CH₃⁸⁺ as a chain of two pairs, lowest π state: a two-sided bound from Temple's inequality, with the next level bounded by Sturmians

An electron moves around these fixed nuclei, with positions (x, y, z) in bohr:
  1: charge 6 at (0, 0, −0.016)
  2: charge 1 at (0, 0, 0.484)
  3: charge 1 at (0, 0, 1.234)
  4: charge 1 at (0, 0, 1.734)
E is the lowest level that is odd in x. In atomic units, without the constant repulsion between the nuclei, H = −∇²/2 + V, where V is the sum over the nuclei of −(charge)/(distance from the nucleus). The lowest such state is χ = x times a positive function, as it has no nodes beyond those that its symmetry forces. Since ∇²χ = 0, ∇²(χf) = χΔf, where Δf = ∇²f + 2∇χ·∇f/χ.
A variational calculation with many Gaussians gives E ≈ −7.114 (computed). It guides the search, but the proof does not rely on it. The task is to bound E from both sides, without a basis set. Proved bounds are rounded outwards at each step, and the window comes from the printed bounds.

Let E₁ be the next level among states that are odd in x and even in y, as the lowest one is. On these states (H − E)(H − E₁) ≥ 0, as no level lies between. For a trial state with mean ⟨H⟩ < E₁ and variance σ² = ⟨H²⟩ − ⟨H⟩², that gives
  ⟨H⟩ − σ²/(E₁ − ⟨H⟩) ≤ E ≤ ⟨H⟩ (Temple's inequality).
E₁ may be replaced by a proved lower bound that is still above ⟨H⟩, but not by a variational estimate, which is too high. So first bound E₁ from below.

Let T = (k² − ∇²)/2. By the Birman–Schwinger principle, H has as many levels below −k²/2 as −kT⁻¹V has eigenvalues above k. For one nucleus of charge Z, that operator's eigenvalues are Z/n, and its eigenfunctions are the Sturmians of shell n, which are hydrogen-like orbitals that all have the exponent k. Keep the shells n ≤ N on each nucleus, and raise its other eigenvalues to Z/(N + 1). In the inner product ⟨f|T|g⟩, that gives
  −kT⁻¹V ≤ C + F,
where the number C is the sum of Z/(N + 1) over the nuclei, and F is the sum of Z(1/n − 1/(N + 1)) times the projection on each shell that is kept. F has finite rank, so its eigenvalues are those of a small matrix of the Sturmians' overlaps. These are polynomials times exponentials, such as (1 + kR) exp(−kR) for two 1s Sturmians a distance R apart. If C plus F's second largest eigenvalue on these states is at most k, then E₁ ≥ −k²/2. Here are the smallest such k, rounded up, as shells are added:
  N | size of the matrix | C | k | F's two largest eigenvalues | −k²/2, rounded down
  2 | 4 | 3.000 | 3.29 | 1.096, 0.285 | −5.42
  3 | 12 | 2.250 | 3.03 | 1.723, 0.773 | −4.60
At k = 3.03, the condition was verified in interval arithmetic, which proves E₁ ≥ −4.6.

Terms that are alike share a coefficient, and are written as sums:
  Σ is over all the nuclei
  Σ_A is over nucleus 1
  Σ_B is over nucleus 2
  Σ_K is over the pair (1, 2), 0.50 apart
  Σ_L is over the pair (3, 4), 0.50 apart
  Σ_M is over the pair (2, 3), 0.75 apart
Inside a sum, a is the electron's distance from the first nucleus and b from the second. So |∇a| = 1 and Δa = 4/a, and c = ∇a·∇b is the cosine of the angle between the directions to the two nuclei. Also r² = x² + y² + z².

Now take ψ = χP, with P a combination of Slater-like functions, so that Hψ = χ(VP − ΔP/2). The variance is the mean square of Hψ/ψ − ⟨H⟩, the deviation of the local energy. The tables of regions show where that is large, but do not steer the search. Each round scans a fixed list of functions, with exponents and constants sized from the variational calculation, skipping any that are nearly combinations of those in use. Of the candidates that do not raise ⟨H⟩ too far, it keeps the one that gives the least σ². The others shown are sampled afterwards, favouring a low σ² or ⟨H⟩ but leaving out near-ties with the one kept. These rounds are only computed, and the last state is then treated rigorously.

Using the computed E, draw an exponent at random near 0.9√(−2E), and round it. Start with equal orbitals on all the nuclei, P = Σ(exp(−3.6a)).
Then ⟨H⟩ ≈ −5.01 and σ² ≈ 16. Temple's correction is about 16/0.41 ≈ 39.

Round 1. The variance comes from these regions:
  region | probability | share of σ² | mean deviation there
  within 0.2 of nucleus 2 | under 0.5% | 7% | 15
  within 0.2 of nucleus 3 | under 0.5% | 11% | 21
  within 0.2 of nucleus 4 | under 0.5% | 14% | 25
  over 1 from every nucleus | 14% | 4% | −1.9
  elsewhere | 86% | 64% | 0.1
Some of the candidates have these Laplacians:
  f = Σ_B(a² exp(−10a)), Δf = Σ_B((10 − 80a + 100a²) exp(−10a)).
  f = Σ_M((a + b) exp(−1.8a − 1.8b)), Δf = Σ_M((4/a − 7.2(a + b)/a + 4/b − 7.2(a + b)/b − 7.2(1 + c) + 6.48(1 + c)(a + b)) exp(−1.8a − 1.8b)).
  f = Σ_K((a + b) exp(−1.8a − 1.8b)), Δf = Σ_K((4/a − 7.2(a + b)/a + 4/b − 7.2(a + b)/b − 7.2(1 + c) + 6.48(1 + c)(a + b)) exp(−1.8a − 1.8b)).
  f = Σ_A(exp(−3.6a)), Δf = Σ_A((12.96 − 14.4/a) exp(−3.6a)).
  f = Σ_L(exp(−0.72a − 2.88b)), Δf = Σ_L((−2.88/a − 11.52/b + 0.5184(17 + 8c)) exp(−0.72a − 2.88b)).
With the coefficients that minimize σ² for each of the 90 candidates, the results include:
  function | its coefficient | ⟨H⟩ | σ²
  Σ_B(a² exp(−10a)) | 16 | −5.04 | 15.8
  Σ_M((a + b) exp(−1.8a − 1.8b)) | 400 | −5.36 | 3.00
  Σ_K((a + b) exp(−1.8a − 1.8b)) | 13 | −6.57 | 3.20
  Σ_A(exp(−3.6a)) | 31 | −7.00 | 1.20
  Σ_L(exp(−0.72a − 2.88b)) | −1.4 | −6.26 | 11.4
Keep Σ_A(exp(−3.6a)). Rounded, P = Σ(exp(−3.6a)) + 30 Σ_A(exp(−3.6a)).
Then ⟨H⟩ ≈ −7.00 and σ² ≈ 1.2. Temple's correction is about 1.2/2.4 ≈ 0.50.

Round 2. The variance comes from these regions:
  region | probability | share of σ² | mean deviation there
  within 0.2 of nucleus 1 | 2% | 36% | 5
  within 0.2 of nucleus 2 | under 0.5% | 1% | −2.3
  within 0.2 of nucleus 3 | under 0.5% | 1% | 13
  within 0.2 of nucleus 4 | under 0.5% | 2% | 25
  in between | 85% | 58% | within ±0.05
  over 1 from every nucleus | 13% | 2% | −0.29
Some of the candidates have these Laplacians:
  f = Σ_M(exp(−3.6b)/(2 + a)), Δf = Σ_M((−14.4/(b(2 + a)) + 12.96/(2 + a) − 4/(a(2 + a)²) + 7.2c/(2 + a)² + 2/(2 + a)³) exp(−3.6b)).
  f = Σ_K(exp(−1.8a − 1.8b)), Δf = Σ_K((−7.2/a − 7.2/b + 6.48(1 + c)) exp(−1.8a − 1.8b)).
  f = exp(−3.6√(0.5 + r²)), Δf = (12.96r²/(0.5 + r²) + 3.6r²/((0.5 + r²)√(0.5 + r²)) − 18/√(0.5 + r²)) exp(−3.6√(0.5 + r²)).
  f = Σ_L(a exp(−3.6b)), Δf = Σ_L((4/a − 14.4a/b + 12.96a − 7.2c) exp(−3.6b)).
  f = Σ_M((b² − a²) exp(−10b)), Δf = Σ_M((40a²/b − 80b − 100a² + 40ac + 100b²) exp(−10b)).
  f = Σ_K((a² − b²) exp(−6a)), Δf = Σ_K((−48a + 24b²/a + 36a² − 36b² + 24bc) exp(−6a)).
With the coefficients that minimize σ² for each of the 89 candidates, the results include:
  function | its coefficient | ⟨H⟩ | σ²
  Σ_M(exp(−3.6b)/(2 + a)) | −2.1 | −7.000 | 1.17
  Σ_K(exp(−1.8a − 1.8b)) | 96 | −7.088 | 0.280
  exp(−3.6√(0.5 + r²)) | 52 | −7.043 | 0.393
  Σ_L(a exp(−3.6b)) | −1.1 | −7.009 | 1.15
  Σ_M((b² − a²) exp(−10b)) | 1.4 | −7.002 | 1.18
  Σ_K((a² − b²) exp(−6a)) | 32 | −7.052 | 0.558
Keep Σ_K(exp(−1.8a − 1.8b)). Rounded, P = Σ(exp(−3.6a)) + 170 Σ_A(exp(−3.6a)) + 100 Σ_K(exp(−1.8a − 1.8b)).
Then ⟨H⟩ ≈ −7.09 and σ² ≈ 0.28. Temple's correction is about 0.28/2.5 ≈ 0.11.

Round 3. The variance comes from these regions:
  region | probability | share of σ² | mean deviation there
  within 0.2 of nucleus 1 | 1% | 20% | 1.9
  within 0.2 of nucleus 2 | under 0.5% | 22% | 4.4
  over 1 from every nucleus | 14% | 4% | −0.22
  elsewhere | 85% | 54% | −0.01
Some of the candidates have these Laplacians:
  f = Σ_K(exp(−3.6a − 1.8b)), Δf = Σ_K((−14.4/a − 7.2/b + 3.24(5 + 4c)) exp(−3.6a − 1.8b)).
  f = Σ_L(ab exp(−5a − 5b)), Δf = Σ_L((4a/b + 4b/a − 10a(3 + c) − 10b(3 + c) + 2c + 50ab(1 + c)) exp(−5a − 5b)).
  f = Σ_B(a exp(−3.6a)), Δf = Σ_B((4/a − 21.6 + 12.96a) exp(−3.6a)).
  f = Σ_K(exp(−3a − 3b)), Δf = Σ_K((−12/a − 12/b + 18 + 18c) exp(−3a − 3b)).
  f = Σ_A(a exp(−6a)), Δf = Σ_A((4/a − 36 + 36a) exp(−6a)).
With the coefficients that minimize σ² for each of the 88 candidates, the results include:
  function | its coefficient | ⟨H⟩ | σ²
  Σ_K(exp(−3.6a − 1.8b)) | −110 | −7.1024 | 0.108
  Σ_L(ab exp(−5a − 5b)) | no gain (meaning under about 1%)
  Σ_B(a exp(−3.6a)) | 57 | −7.1101 | 0.0501
  Σ_K(exp(−3a − 3b)) | −82 | −7.1078 | 0.0646
  Σ_A(a exp(−6a)) | 52 | −7.0827 | 0.258
Keep Σ_B(a exp(−3.6a)). Rounded, P = Σ(exp(−3.6a)) + 150 Σ_A(exp(−3.6a)) + 80 Σ_K(exp(−1.8a − 1.8b)) + 60 Σ_B(a exp(−3.6a)).
Then ⟨H⟩ ≈ −7.109 and σ² ≈ 0.051. Temple's correction is about 0.051/2.5 ≈ 0.020.

Round 4. The variance comes from these regions:
  region | probability | share of σ² | mean deviation there
  within 0.2 of nucleus 1 | 1% | 25% | 0.9
  within 0.2 of nucleus 2 | under 0.5% | 5% | 0.4
  over 1 from every nucleus | 16% | 9% | 0.12
  elsewhere | 83% | 61% | −0.03
Some of the candidates have these Laplacians:
  f = Σ_A(exp(−3.6a)/(2 + a)), Δf = Σ_A((−14.4/(a(2 + a)) + 12.96/(2 + a) − 4/(a(2 + a)²) + 7.2/(2 + a)² + 2/(2 + a)³) exp(−3.6a)).
  f = Σ_M(exp(−3.6a)/(2 + b)), Δf = Σ_M((−14.4/(a(2 + b)) + 12.96/(2 + b) − 4/(b(2 + b)²) + 7.2c/(2 + b)² + 2/(2 + b)³) exp(−3.6a)).
  f = exp(−6√(1 + r²)), Δf = (36r²/(1 + r²) + 6r²/((1 + r²)√(1 + r²)) − 30/√(1 + r²)) exp(−6√(1 + r²)).
  f = z exp(−3.6√(1 + r²))/(1 + r²), Δf = (−25.2z/((1 + r²)√(1 + r²)) − 14z/(1 + r²)² + 12.96r²z/(1 + r²)² + 18r²z/((1 + r²)²√(1 + r²)) + 8r²z/(1 + r²)³) exp(−3.6√(1 + r²)).
  f = Σ_L(exp(−3.6a)/(2 + b)), Δf = Σ_L((−14.4/(a(2 + b)) + 12.96/(2 + b) − 4/(b(2 + b)²) + 7.2c/(2 + b)² + 2/(2 + b)³) exp(−3.6a)).
  f = exp(−6√(0.5 + r²)), Δf = (36r²/(0.5 + r²) + 6r²/((0.5 + r²)√(0.5 + r²)) − 30/√(0.5 + r²)) exp(−6√(0.5 + r²)).
  f = Σ_A(exp(−3.6a)/(0.5 + a)), Δf = Σ_A((−14.4/(a(0.5 + a)) + 12.96/(0.5 + a) − 4/(a(0.5 + a)²) + 7.2/(0.5 + a)² + 2/(0.5 + a)³) exp(−3.6a)).
With the coefficients that minimize σ² for each of the 87 candidates, the results include:
  function | its coefficient | ⟨H⟩ | σ²
  Σ_A(exp(−3.6a)/(2 + a)) | −120 | −7.1111 | 0.0217
  Σ_M(exp(−3.6a)/(2 + b)) | −10 | −7.1107 | 0.0453
  exp(−6√(1 + r²)) | 2100 | −7.1126 | 0.0196
  z exp(−3.6√(1 + r²))/(1 + r²) | −86 | −7.1103 | 0.0484
  Σ_L(exp(−3.6a)/(2 + b)) | −20 | −7.1104 | 0.0461
  exp(−6√(0.5 + r²)) | 420 | −7.1120 | 0.0232
  Σ_A(exp(−3.6a)/(0.5 + a)) | −13 | −7.1120 | 0.0190
Keep Σ_A(exp(−3.6a)/(0.5 + a)). Rounded, P = Σ(exp(−3.6a)) + 150 Σ_A(exp(−3.6a)) + 60 Σ_K(exp(−1.8a − 1.8b)) + 40 Σ_B(a exp(−3.6a)) − 13 Σ_A(exp(−3.6a)/(0.5 + a)).
Then ⟨H⟩ ≈ −7.1121 and σ² ≈ 0.019. Temple's correction is about 0.019/2.5 ≈ 0.0076.

Round 5. The variance comes from these regions:
  region | probability | share of σ² | mean deviation there
  within 0.2 of nucleus 1 | 1% | 4% | −0.06
  within 0.2 of nucleus 2 | under 0.5% | 7% | 0.3
  within 0.2 of nucleus 3 | under 0.5% | 1% | −1.8
  within 0.2 of nucleus 4 | under 0.5% | 1% | 7
  in between | 83% | 74% | −0.02
  over 1 from every nucleus | 16% | 13% | 0.09
Some of the candidates have these Laplacians:
  f = z² exp(−3.6√(0.5 + r²))/(0.5 + r²), Δf = (2/(0.5 + r²) − 32.4z²/((0.5 + r²)√(0.5 + r²)) − 18z²/(0.5 + r²)² + 12.96r²z²/(0.5 + r²)² + 18r²z²/((0.5 + r²)²√(0.5 + r²)) + 8r²z²/(0.5 + r²)³) exp(−3.6√(0.5 + r²)).
  f = Σ_K(b² exp(−3.6a)), Δf = Σ_K((10 − 14.4b²/a + 12.96b² − 14.4bc) exp(−3.6a)).
  f = Σ_B(exp(−6a)), Δf = Σ_B((36 − 24/a) exp(−6a)).
With the coefficients that minimize σ² for each of the 85 candidates, the results include:
  function | its coefficient | ⟨H⟩ | σ²
  z² exp(−3.6√(0.5 + r²))/(0.5 + r²) | −38 | −7.1124 | 0.0148
  Σ_K(b² exp(−3.6a)) | −4.9 | −7.1128 | 0.0152
  Σ_B(exp(−6a)) | −1.1 | −7.1121 | 0.0187
  Σ_L(a exp(−3.6b)) | −1.1 | −7.1121 | 0.0176
Keep z² exp(−3.6√(0.5 + r²))/(0.5 + r²). Rounded, P = Σ(exp(−3.6a)) + 135 Σ_A(exp(−3.6a)) + 54 Σ_K(exp(−1.8a − 1.8b)) + 40 Σ_B(a exp(−3.6a)) − 11 Σ_A(exp(−3.6a)/(0.5 + a)) − 40z² exp(−3.6√(0.5 + r²))/(0.5 + r²).
Then ⟨H⟩ ≈ −7.1123 and σ² ≈ 0.015. Temple's correction is about 0.015/2.5 ≈ 0.0060.
One more round still finds a gain, but only five rounds were planned, so stop here.

For the last state kept, integration with interval arithmetic on boxes, with separate bounds at the nuclei and far away, gives −7.11261 ≤ ⟨H⟩ ≤ −7.11197 and σ² ≤ 0.0151. Temple's correction is at most 0.0151/2.51 ≤ 0.00602, which proves −7.11863 ≤ E ≤ −7.11197, a window of 0.0067.